The best shape of cluster for the site-dependent Hubbard model on the tetragonal lattice of chains at n = 1

Spin-½ electrons move on an infinite three-dimensional lattice with sites A and B in each cell. Each cell's bonds, with the far end's cell offset in brackets, are of two types:
  α (chains): A–B, B–A(0,1,1), with t = 1
  β (between chains): B–A(1,0,0), B–A(0,1,0), B–A(0,0,1), A–B(1,−1,−1), with t = 0.5
Each site has six bonds.

  H = −Σ_bonds t T_ij + Σ_sites (U/2) q_i²,

with T_ij = Σ_σ (c†_iσ c_jσ + h.c.) and q_i = n_i − 1. Here U = 6 on A; U = 0 on B. There is n = 1 electron per site, and e is the ground-state energy per site.

Which of these clusters of seven sites gives the highest lower bound on e? Sites are named by position, so B100 is site B of cell (1,0,0).
  (a) A011 B011 A111 B200 A201 A210 A300
  (b) A011 A100 B100 A101 A110 A111 A200
  (c) A000 B000 A011 B011 A012 B101 A102
  (d) A011 A012 B012 B100 B101 A111 B111
  (e) A011 A033 B100 A111 B111 A122 B122
  (f) B010 B011 A021 B021 B100 A111 B111
  (g) A000 B000 A001 B001 A011 B011 A012
  (h) A011 B011 A022 B022 B100 A111 B111
  (i) A011 B011 A012 B100 A101 B101 A111

Bounds are rounded outwards (lower ones down, upper ones up). Gaps come from the printed numbers.

Averaging a ground state over the lattice's symmetries keeps its energy and gives equivalent terms equal means. So if a cluster operator h has the same total coefficient, for each type of term, as one cell of H, then 2e = ⟨h⟩, which is at least the lowest level λ of h over all sectors of particle number and Sᶻ. Particle–hole symmetry makes a chemical potential unnecessary. A cluster's means refer to the lowest state of h, or to a mixture if there are several. A cell has two α bonds and four β bonds, so with the sites numbered as listed, equal weights are:
cluster | bonds | shape | weight of a bond (α, β) | of a site (A, B)
(a) | α 12, β 23 34 45 46 47 | tree | 2, 4/5 | 1/5, 1/2
(b) | α 23 36, β 13 34 35 37 | star | 1, 1 | 1/6, 1
(c) | α 12 23 34, β 45 56 67 | path | 2/3, 4/3 | 1/4, 1/3
(d) | α 23 46 67, β 14 25 56 | tree | 2/3, 4/3 | 1/3, 1/4
(e) | α 34 45 56 67, β 13 27 | path | 1/2, 2 | 1/4, 1/3
(f) | α 13 34 56 67, β 23 26 | tree | 1/2, 2 | 1/2, 1/5
(g) | α 12 25 34 47 56, β 23 45 67 | two 4-rings, one dangling site | 2/5, 4/3 | 1/4, 1/3
(h) | α 12 23 34 56 67, β 15 26 37 | two 4-rings, one dangling site | 2/5, 4/3 | 1/3, 1/4
(i) | α 12 47 56, β 14 23 27 36 45 67 | three 4-rings | 2/3, 2/3 | 1/4, 1/3

Upper bounds come from trial states. Uncorrelated sites, filled at random so as to minimize just the on-site terms, have energy 0. A Hartree–Fock state in a doubled cell (local spins up to 0.30, hardly any net spin) gives e ≤ −0.7672. Separate rods holding 2/3 of the bonds, in matrix-product states of bond dimension 120, give e ≤ −0.7356. A gap is the distance from a lower bound to −0.7672, relative to the energy 0.7672 gained over the uncorrelated sites.

N lists the particle numbers in one optimal mixture, with uncertified probabilities.
cluster | equal weights | optimized weights | gap | N | seconds
(a) | −2.4725 | −2.1443 | 179% | 5 (0.018), 6 (0.109), 7 (0.747), 8 (0.109), 9 (0.017) | 1
(b) | −1.5302 | −1.4326 | 87% | 6 (0.01), 7 (0.97), 8 (0.01), others (0.01) | 0.7
(c) | −2.0906 | −1.9897 | 159% | 7 | 1
(d) | −1.9903 | −1.7460 | 128% | 6 (0.0297), 7 (0.9219), 8 (0.0479), others (0.0005) | 2
(e) | −2.3093 | −2.2055 | 187% | 7 | 0.6
(f) | −1.6625 | −1.6625 | 117% | 4 (0.05), 5 (0.15), 6 (0.20), 7 (0.20), 8 (0.20), 9 (0.15), 10 (0.05) | 0.5
(g) | −1.6367 | −1.4626 | 91% | 6 (0.05), 7 (0.90), 8 (0.05) | 2
(h) | −1.5742 | −1.4552 | 90% | 6 (0.422), 8 (0.576), others (0.002) | 1
(i) | −1.6612 | −1.4626 | 91% | 6 (0.05), 7 (0.90), 8 (0.05) | 1

Cluster (b) is best either way. More bonds do not settle it: (i) has 9, against 6 in (b). Reweighting helps (a) most, by 0.3282.

The weights of (e) round to
  h = −1.51(T_34 + T_67)/2 − 0.49(T_45 + T_56)/2 − 2(T_13 + T_27)/2 + 1.97(q_1² + q_2²)/2 + 1.03(q_4² + q_6²)/2.
With 0, 1, 2, … electrons the lowest levels are about 3.00, 1.24, −0.52, −1.98, −3.42, −3.89, −4.29, −4.411, −4.29, −3.89, −3.42, −1.98, −0.52, 1.24, 3.00. The proved minimum gives e ≥ −4.4109/2 ≥ −2.2055.

The weights of (h) round to
  h = −0.4 T_12 − 0.5 T_23 − 0.05 T_34 − 0.49 T_56 − 0.56 T_67 − 0.4 T_15 − 1.06 T_26 − 0.54 T_37 + 0.53 q_1² + 0.77 q_3² + 1.7 q_6².
The levels are about 3.00, 0.51, −1.23, −2.06, −2.67, −2.901, −2.910, −2.910, −2.910, −2.901, −2.67, −2.06, −1.23, 0.51, 3.00. The proved minimum gives e ≥ −2.9105/2 ≥ −1.4553. A separate certificate, not shown, has less rounded coefficients, and its own minimum over all particle numbers gives −1.4552.

For (b), h is the sum over rows of the coefficient times the average of the operators.
operators | equal share | mean at equal shares (uncertified) | optimized coefficient, rounded
q_i² on A, total 3:
  q_1², q_4², q_5², q_7² | 2/3 | 0.06 | 0
  q_2², q_6² | 1/3 | 0.24 | 3
The terms that leave no choice add −2(T_23 + T_36)/2 − 2(T_13 + T_34 + T_35 + T_37)/4.
The levels are about 3.00, 0.53, −1.66, −2.59, −2.865, −2.865, −2.865, −2.865, −2.865, −2.865, −2.865, −2.59, −1.66, 0.53, 3.00. The proved minimum gives e ≥ −2.8651/2 ≥ −1.4326. Equal weights let ⟨q_2²⟩ exceed ⟨q_1²⟩ by 0.18, and the optimum brings both to about 0.14.

The gap 0.6654 of (b) splits among the terms of H by the difference of their uncertified means:
term | coefficient per site | mean in the bound | in the best trial state | part of the gap
T_ij on α bonds | −1 | 0.8751 | 0.8906 | −0.016
T_ij on β bonds | −1 | 0.7631 | 0.3561 | 0.407
q_i² on A | 1.5 | 0.1371 | 0.3196 | 0.274

Two shapes can share H, each adding its own λ. Pairing (b) with (h) gives −1.3567, with (g) −1.3762, with (i) −1.4083, with (f) −1.4149 and with (d) −1.4197, and pairing it with (a), (c) or (e) gains nothing at this precision.

Result: −1.3567 ≤ e ≤ −0.7672, a gap of 77%. The lower bound comes from pairing (b) with (h), by a separate certificate that is not shown.

With U tripled, the optimized bounds become (a) −1.4604, (b) −1.1071, (c) −1.2500, (d) −1.0338, (e) −1.4778, (f) −0.9757, (g) −0.8859, (h) −0.8748 and (i) −0.8859, so now (h) is best.